Contact forces on a line: energy bounds for AAB, AAAB, AAAAB and AAAAAB with masses 1 : 6

Particles on a continuous line, at zero total momentum, have H = Σpᵢ²/2mᵢ − Σgᵢⱼ δ(xᵢ − xⱼ), with ħ = 1, masses m_A = 1 and m_B = 6, and couplings g_AA = 1 and g_AB = 1. Like particles are bosons. Bound the bottom E of the spectrum of AAB, AAAB, AAAAB and AAAAAB, and test its stability.

Bounds given as decimals are rounded outwards (lower ones down, upper ones up), and decimal values of ε down. Percentages come from the printed numbers.

Pairs. If the kinetic energy is shared out as Σaᵢⱼpᵢⱼ², with pᵢⱼ conjugate to xᵢ − xⱼ, each attractive pair contributes at least −g²/4a. With μ the reduced mass, the naive a = 1/[2μ(N − 1)], for N particles, drops the pairs' overall motion, and Hall and Post's a = (mᵢ + mⱼ)/(2μΣm) does not. Their optimized version also mixes spectators' momenta into each pᵢⱼ (particles are numbered alphabetically). Percentages are gaps to the best upper bound, relative to its size.
For AAB, the attractive pairs AA and AB get a = (1/2, 7/24) and E ≥ −1/2 + 2 × (−6/7) = −31/14 (50%), or a = (1/4, 49/96) and E ≥ −1 + 2 × (−24/49) = −97/49 (34%). With p₁₂ = (p₁ − p₂)/2 and p₁₃ = (p₁ − p₃)/2 − (1/4)p₂, the shares can be a = (0.5200, 0.4266), rounded down, and E ≥ −1.653 (12%).
For AAAB, the attractive pairs AA and AB get a = (1/3, 7/36) and E ≥ 3 × (−3/4) + 3 × (−9/7) = −171/28 (80%), or a = (2/9, 49/108) and E ≥ 3 × (−9/8) + 3 × (−27/49) ≥ −5.029 (49%). With p₁₂ = (p₁ − p₂)/2 and p₁₄ = (p₁ − p₄)/2 − (1/4)(p₂ + p₃), the shares can be a = (0.4166, 0.3333), rounded down, and E ≥ −4.051 (20%).
For AAAAB, the attractive pairs AA and AB get a = (1/4, 7/48) and E ≥ 6 × (−1) + 4 × (−12/7) = −90/7 (100%), or a = (1/5, 49/120) and E ≥ 6 × (−5/4) + 4 × (−30/49) = −975/98 (55%). With p₁₂ = (p₁ − p₂)/2 and p₁₅ = (p₁ − p₅)/2 − (1/4)(p₂ + p₃ + p₄), the shares can be a = (0.34693, 0.27210), rounded down, and E ≥ −7.999 (25%).
For AAAAAB, the attractive pairs AA and AB get a = (1/5, 7/60) and E ≥ 10 × (−5/4) + 5 × (−15/7) = −325/14 (115%), or a = (2/11, 49/132) and E ≥ 10 × (−11/8) + 5 × (−33/49) ≥ −17.12 (58%). With p₁₂ = (p₁ − p₂)/2 and p₁₆ = (p₁ − p₆)/2 − (1/4)(p₂ + p₃ + p₄ + p₅), the shares can be a = (0.2968, 0.2291), rounded down, and E ≥ −13.88 (28%).

Orderings. Cut space into the orderings of the particles, and split each contact's g into shares y and y′ for the two orderings that meet there. In one ordering, give the particles numbers u that step up by y from left to right. Completing the squares |∂ᵢΨ + 2mᵢuᵢΨ|², with Σmu shifted to 0, absorbs those shares and leaves the energy ε = −2[Σmu² − (Σmu)²/Σm], so E ≥ min ε. One choice is y = g/2. Another is Barta's, 2mᵢuᵢ = −∂ᵢ ln ψ for ψ = exp(−Σκᵢⱼ|xᵢ − xⱼ|) with κ = μg, and then ε is ψ's local energy. Mirror images are counted together.
For AAB, κ = 1/2 (AA) and 6/7 (AB).
ordering | ε for y = g/2 | 2mu from ψ | its ε
AAB | −31/16 | −19/14, −5/14, 12/7 | −1.230
ABA | −1 | −19/14, 0, 19/14 | −1.842
Halving is limited by AAB, where u = (0, 1/2, 1) and E ≥ −2[25/4 − (13/2)²/8] = −31/16 (31%). Barta's choice is limited by ABA, and gives E ≥ −1.842 (25%).
For AAAB, κ = 1/2 (AA) and 6/7 (AB).
ordering | ε for y = g/2 | 2mu from ψ | its ε
AAAB | −5 | −13/7, −6/7, 1/7, 18/7 | −130/49
AABA | −25/9 | −13/7, −6/7, 6/7, 13/7 | −190/49
Halving is limited by AAAB, where u = (0, 1/2, 1, 3/2) and E ≥ −2[59/4 − (21/2)²/9] = −5 (48%). Barta's choice is limited by AABA, and gives E ≥ −190/49 (15%).
For AAAAB, κ = 1/2 (AA) and 6/7 (AB).
ordering | ε for y = g/2 | 2mu from ψ | its ε
AAAAB | −10 | −33/14, −19/14, −5/14, 9/14, 24/7 | −485/98
AAABA | −25/4 | −33/14, −19/14, −5/14, 12/7, 33/14 | −95/14
AABAA | −5 | −33/14, −19/14, 0, 19/14, 33/14 | −725/98
Halving is limited by AAAAB, where u = (0, 1/2, 1, 3/2, 2) and E ≥ −2[55/2 − 15²/10] = −10 (56%). Barta's choice is limited by AABAA, and gives E ≥ −725/98 (15%).
For AAAAAB, κ = 1/2 (AA) and 6/7 (AB).
ordering | ε for y = g/2 | 2mu from ψ | its ε
AAAAAB | −190/11 | −20/7, −13/7, −6/7, 1/7, 8/7, 30/7 | −410/49
AAAABA | −130/11 | −20/7, −13/7, −6/7, 1/7, 18/7, 20/7 | −530/49
AAABAA | −100/11 | −20/7, −13/7, −6/7, 6/7, 13/7, 20/7 | −590/49
Halving is limited by AAAAAB, where u = (0, 1/2, 1, 3/2, 2, 5/2) and E ≥ −2[45 − 20²/11] = −190/11 (60%). Barta's choice is limited by AAABAA, and gives E ≥ −590/49 (11%).

Best shares. Maximizing min ε, with y + y′ ≥ g at each contact, is a convex problem, whose solution is rounded here. The last column compares its multipliers with the orderings' probabilities in the best one-term trial state, each rounded so that they add up to 1. For AAB:
ordering | y | ε | probability
AAB | 0.5, 0.391 | −1.483 | 0.559 / 0.591
ABA | 0.609, 0.609 | −1.484 | 0.441 / 0.409
So E ≥ −1.484, and with six decimals in y, E ≥ −1.4831 (0.60%, 0.05 s).
For AAAB:
ordering | y | ε | probability
AAAB | 0.5, 0.5, 0.277 | −3.415 | 0.343 / 0.391
AABA | 0.5, 0.5, 0.723 | −3.412 | 0.657 / 0.609
So E ≥ −3.415, and with six decimals in y, E ≥ −3.413 (0.80%, 0.01 s).
For AAAAB:
ordering | y | ε | probability
AAAAB | 0.5, 0.5, 0.5, 0.159 | −6.467 | 0.225 / 0.273
AAABA | 0.5, 0.5, 0.386, 0.841 | −6.465 | 0.481 / 0.464
AABAA | 0.5, 0.614, 0.614, 0.5 | −6.472 | 0.294 / 0.263
So E ≥ −6.472, and with six decimals in y, E ≥ −6.467 (0.73%, 0.02 s).
For AAAAAB:
ordering | y | ε | probability
AAAAAB | 0.5, 0.5, 0.5, 0.5, 0.04 | −10.90 | 0.156 / 0.200
AAAABA | 0.5, 0.5, 0.5, 0.27, 0.96 | −10.90 | 0.356 / 0.358
AAABAA | 0.5, 0.5, 0.5, 0.73, 0.5 | −10.90 | 0.488 / 0.442
So E ≥ −10.90, and with six decimals in y, E ≥ −10.897 (0.69%, 0.02 s).

Upper bounds. The state exp(−Σ c × gap between neighbours) is continuous if each rate c depends only on the two groups that the gap separates, and an ordering then has weight Π1/c, as does its mirror image.
For AAB, ψ has c = 19/14 (A|AB) and 12/7 (B|AA), and the weighted mean of its unrounded ε gives E ≤ −1.466. Rates (1.3, 1.8) give −1.4713, and a sum of six such terms gives −1.4743 (0.1 s).
For AAAB, ψ has c = 13/7 (A|AAB), 18/7 (B|AAA) and 19/7 (AA|AB), and the weighted mean of its ε gives E ≤ −3.364. Rates (1.8, 2.8, 2.7) give −3.381, and a sum of six such terms gives −3.386 (1.3 s).
For AAAAB, ψ has c = 33/14 (A|AAAB), 24/7 (B|AAAA), 26/7 (AA|AAB) and 57/14 (AB|AAA), and the weighted mean of its ε gives E ≤ −395/62. Rates (2.3, 3.9, 3.7, 4.2) give −6.410, and a sum of six such terms gives −6.420 (2.8 s).
For AAAAAB, ψ has c = 20/7 (A|AAAAB), 30/7 (B|AAAAA), 33/7 (AA|AAAB), 38/7 (AB|AAAA) and 39/7 (AAA|AAB), and the weighted mean of its ε gives E ≤ −10.73. Rates (2.8, 5, 4.7, 5.8, 5.7) give −10.808, and a sum of six such terms gives −10.822 (3.4 s).

Result. The same method bounds the fragments, whose energies are the break-up thresholds. For AAB, −1.4831 ≤ E ≤ −1.4743. The thresholds obey E(AB) ≥ −3/7 and E(AA) ≥ −1/4, so AAB is stable by at least 1.0. For AAAB, −3.413 ≤ E ≤ −3.386. The thresholds obey E(AAB) ≥ −1.484, E(AAA) ≥ −1.000 and E(AB) + E(AA) ≥ −0.679, so AAAB is stable by at least 1.9. For AAAAB, −6.467 ≤ E ≤ −6.420. The thresholds obey E(AAAB) ≥ −3.413, E(AAAA) ≥ −2.500, E(AAB) + E(AA) ≥ −1.734 and E(AAA) + E(AB) ≥ −1.429, so AAAAB is stable by at least 3.0. For AAAAAB, −10.897 ≤ E ≤ −10.822. The thresholds obey E(AAAAB) ≥ −6.467, E(AAAAA) ≥ −5.000, E(AAAB) + E(AA) ≥ −3.663 and E(AAAA) + E(AB) ≥ −2.929, and the rest are no lower than the last, so AAAAAB is stable by at least 4.3.